Partition function of an Ising antiferromagnet on a 2×5 grid with both diagonals

Spins σ = ±1 on sites a to j have H = −ΣJσσ′ over 21 bonds.
J = −1: ab, bc, bf, bh, cg, ch, dh, di, ei, ej, fg, gh, ij
J = −2: af, ag, bg, cd, ci, de, dj, hi
Bound ln Z at kT = 2.

Bounds are rounded outwards (lower ones down, upper ones up), and the gaps between them come from the printed numbers.

As a trial state, keep only the tree af, ag, bh, cd, cg, ci, de, dj, hi. Correlations multiply along it, with t₁ = tanh(1/2) = 0.4621 and t₂ = tanh(1) = 0.7616, so the other bonds' J⟨σσ⟩ are: ab via gcih, t₁²t₂³; bc via hi, t₁t₂²; bf via hicga, −t₁²t₂⁴; bg via hic, −2t₁²t₂²; ch via i, −t₂²; dh via ci, t₂³; di via c, −t₂²; ei via dc, t₂³; ej via d, −t₂²; fg via a, −t₂²; gh via ci, t₁t₂²; ij via cd, t₂³. Gibbs–Bogoliubov adds (−4t₂² + 2t₁t₂² + 3t₂³ − 2t₁²t₂² + t₁²t₂³ − t₁²t₂⁴)/T to 10 ln 2 + 7 ln cosh(1) + 2 ln cosh(1/2), so ln Z ≥ 9.866. Retuning the tree's correlations gives 10.008, with af moving most, to −0.55.

If a random tree contains each bond with probability ρ, then H is the mean of tree models with couplings J/ρ, and convexity bounds ln Z from above. With the three trees
ab, af, bc, cd, ci, de, dh, dj, fg
ag, bf, bg, bh, ch, ci, di, ei, ej
af, ag, bg, cd, cg, de, gh, hi, ij
equally likely, ln Z ≤ 10 ln 2 + (25/3) ln cosh(3/2) + (2/3) ln cosh(3) ≤ 15.600. Weighting all spanning trees by Π|J| makes ρ = |J| times the effective resistance: it runs from 39/157 on di to 42/67 on af. The unrounded values give 15.594.

Any n sites can hold Σρ ≤ n − 1, and within that limit the best ρ evens out |J|/ρ. The densest part is the whole graph, with Σ|J| = 29 for nine tree bonds. So ln Z ≤ 10 ln 2 + 9 ln cosh(29/18) ≤ 15.545, whatever the signs.

Splitting Z by the relative signs of some spins merges them into one, which feels the sum of their fields. Each line bounds one branch's ln Z with its own best ρ, after any constant ΣJσσ′/T among the merged spins.
b = g: field −3a − 2c − 2f − 2h; −1 + 9 ln 2 + 2 ln cosh(7/4) + 6 ln cosh(5/3) ≤ 13.463
b = −g: field a; 1 + 9 ln 2 + 5 ln cosh(8/5) + ln cosh(1) + ln cosh(1/2) ≤ 12.527
b = g = a: field −2c − 4f − 2h; −5/2 + 8 ln 2 + ln cosh(2) + 6 ln cosh(5/3) ≤ 10.422
b = g = −a: field −2c − 2h; 1/2 + 8 ln 2 + 6 ln cosh(5/3) ≤ 12.097
b = −g = a: field −2f; 3/2 + 8 ln 2 + 5 ln cosh(8/5) + ln cosh(1) ≤ 12.213
b = −g = −a: field 2f; 1/2 + 8 ln 2 + 5 ln cosh(8/5) + ln cosh(1) ≤ 11.213
b = g = a = c: field −2d − 4f − 3h − 2i; −7/2 + 7 ln 2 + ln cosh(2) + 3 ln cosh(11/6) + 2 ln cosh(7/4) ≤ 8.347
b = g = a = −c: field 2d − 4f − h + 2i; −3/2 + 7 ln 2 + ln cosh(2) + 5 ln cosh(8/5) ≤ 9.412
b = g = −a = c: field −2d − 3h − 2i; −1/2 + 7 ln 2 + 3 ln cosh(11/6) + 2 ln cosh(7/4) ≤ 10.022
b = g = −a = −c: field 2d − h + 2i; 3/2 + 7 ln 2 + 5 ln cosh(8/5) ≤ 11.087
b = −g = a = c: field −2d − 2f − h − 2i; 3/2 + 7 ln 2 + 5 ln cosh(8/5) + ln cosh(1) ≤ 11.520
b = −g = a = −c: field 2d − 2f + h + 2i; 3/2 + 7 ln 2 + 5 ln cosh(8/5) + ln cosh(1) ≤ 11.520
b = −g = −a = c: field −2d + 2f − h − 2i; 1/2 + 7 ln 2 + 5 ln cosh(8/5) + ln cosh(1) ≤ 10.520
b = −g = −a = −c: field 2d + 2f + h + 2i; 1/2 + 7 ln 2 + 5 ln cosh(8/5) + ln cosh(1) ≤ 10.520
The table sums Z over these branches and those of further splits, giving each its own retuned tree for the lower bound. The spins are picked greedily for the upper bound, in an untimed search. Gaps are relative to ln Z − 10 ln 2, which by enumeration is 3.477.
spins merged | ln Z ≥ | ln Z ≤ | gap | time
bg | 10.257 | 13.794 | 102% | 0.1 s
bga | 10.302 | 13.099 | 80% | 0.2 s
bgac | 10.311 | 12.848 | 73% | 0.3 s
bgaci | 10.348 | 11.646 | 37% | 0.5 s
bgacie | 10.392 | 10.865 | 14% | 0.6 s
bgacied | 10.407 | 10.408 | 0.029% | 0.07 s

Of 16 rings of 3 bonds, all are frustrated; of 24 rings of 4 bonds, none is frustrated. Enumeration gives the levels −15 (×8), −13 (×6), −11 (×24), −9 (×36), … and ln Z = 10.408. Bethe's choice ρ = 1 gives 11.963, which the bounds already show to be too high. At other temperatures, without branching, ln Z is bounded as follows.
T | tree ≥ | exact | reweighted ≤
8 | 7.15 | 7.22 | 7.65
4 | 7.76 | 7.96 | 9.59
1 | 16.73 | 17.24 | 29.71
1/2 | 31.43 | 32.09 | 58.70